Three spinless fermions in a lattice of three wells, in one dimension

Three spinless fermions (ħ = m = 1) move in the continuum between hard walls at x = ±3, in the potential v(x) = −2 cos(πx). They have the Gaussian repulsion w(r) = 4 exp(−r²). E is the lowest level, and E′ the second level.

Bounds, including those on one-particle levels and Onsager's cost, are rounded outwards (lower ones down, upper ones up). Tabulated gaps come from the printed numbers.

The lowest one-particle levels are:
orbital | free wavenumber | energy to first order in v | certified at least
1 | (1/6)π | 0.137 + 0 | −0.281
2 | (1/3)π | 0.548 + 0 | −0.031
3 | (1/2)π | 1.234 − 1.000 | 0.142
4 | (2/3)π | 2.193 + 0 | 2.562
5 | (5/6)π | 3.427 + 0 | 3.612
6 | π | 4.935 + 0 | 4.867
Dropping w gives E ≥ −0.281 − 0.031 + 0.142 = −0.170.

Onsager: w is positive definite, so the three particles with countercharges 0.9, 0.9 and 0.9 at −2, 0 and 2 have energy ≥ 0, self-terms included. In place of their repulsion, v gains 0.9w(|x + 2|) + 0.9w(|x|) + 0.9w(|x − 2|), at a cost of ½(3 + 0.9² + 0.9² + 0.9²)w(0) + 1.62w(2) + 0.81w(4) ≤ 10.979. The new levels give E ≥ 3.065 + 3.302 + 3.563 − 10.979 = −1.049, worse than dropping w.

A preliminary trial state gives E ≤ 0.39. Bazley's inequality w ≥ P[P(w + c)⁻¹P]⁻¹P − c holds for any projection P and shift c > 0. If P keeps the orbital products with energy under the cutoff 0.39 + 3c, all others stay at or above 0.39, and a finite matrix gives the bound. Projected singly, the pairs in the orbitals (1,2,3), even or odd under exchange, would trade means for harmonic means:
pair | number | ⟨w⟩ | 1/⟨1/(w + 0.5)⟩ − 0.5
(1,2) odd | 1 | 0.771 − 0.577 ≈ 0.194 | 0.090
(1,3) odd | 1 | 1.211 − 0.904 ≈ 0.307 | 0.161
(2,3) odd | 1 | 1.181 − 1.036 ≈ 0.145 | 0.060
First order is about −0.170 + 0.194 + 0.307 + 0.145 ≈ 0.476. The cutoff 1.89 keeps one state and gives 0.166. The best trial state's main configurations in the first eight orbitals have these uncertified weights.
orbitals | energy | in that matrix's lowest state | in the best trial state
(1,2,3) | −0.281 − 0.031 + 0.142 = −0.170 | 1.0000 | 0.9814
(1,3,4) | −0.281 + 0.142 + 2.562 = 2.423 | left out | 0.0092
(2,3,5) | −0.031 + 0.142 + 3.612 = 3.723 | left out | 0.0058
(1,2,5) | −0.281 − 0.031 + 3.612 = 3.300 | left out | 0.0008
(3,4,5) | 0.142 + 2.562 + 3.612 = 6.316 | left out | 0.0006
(1,3,6) | −0.281 + 0.142 + 4.867 = 4.728 | left out | 0.0006
(2,4,6) | −0.031 + 2.562 + 4.867 = 7.398 | left out | 0.0005
all others | – | under 0.0005 | 0.0011

Rayleigh–Ritz gives upper bounds, and gaps are relative to w's effect, 0.559.
c | cutoff | states | lower | upper | gap | time
0.5 | 1.89 | 1 | 0.16 | 0.48 | 57% | 30 ms
0.7 | 2.49 | 3 | 0.21 | 0.45 | 43% | 30 ms
1.5 | 4.89 | 9 | 0.359 | 0.408 | 8.8% | 30 ms
3 | 9.39 | 27 | 0.3873 | 0.3902 | 0.52% | 30 ms
7 | 21.39 | 108 | 0.389178 | 0.389262 | 0.015% | 40 ms
15 | 45.39 | 384 | 0.3892331 | 0.3892338 | 0.00013% | 90 ms
At the fixed cutoff 21.39, c = 0.35 gives 0.388708, c = 3.5 gives 0.389117, c = 7 gives 0.389178 and c = 7.7 gives only the omitted states' 21.39 − 3 × 7.7 = −1.71. Altogether 0.3892331 ≤ E ≤ 0.3892338. Even without w, the enclosures of the orbital energies would leave a gap of 4.4×10⁻⁷.

The same method encloses the other states.
state | bound without w | main orbitals and weight | lower | upper | minus E
second level | 2.250 | (1,2,4), 68% | 3.5089013 | 3.5089026 | [3.1196675, 3.1196695]
third level | 2.423 | (1,3,4), 62% | 4.1030020 | 4.1030030 | [3.7137682, 3.7137699]

Other repulsions give:
w | E | E′ − E
0.4 exp(−r²) | [−0.10573, −0.10572] | [2.53699, 2.53701]
exp(−r²) | [−0.01430, −0.01429] | [2.68017, 2.68019]
2 exp(−r²) | [0.12913, 0.12914] | [2.86252, 2.86254]
6 exp(−r²) | [0.62209, 0.62210] | [3.30017, 3.30019]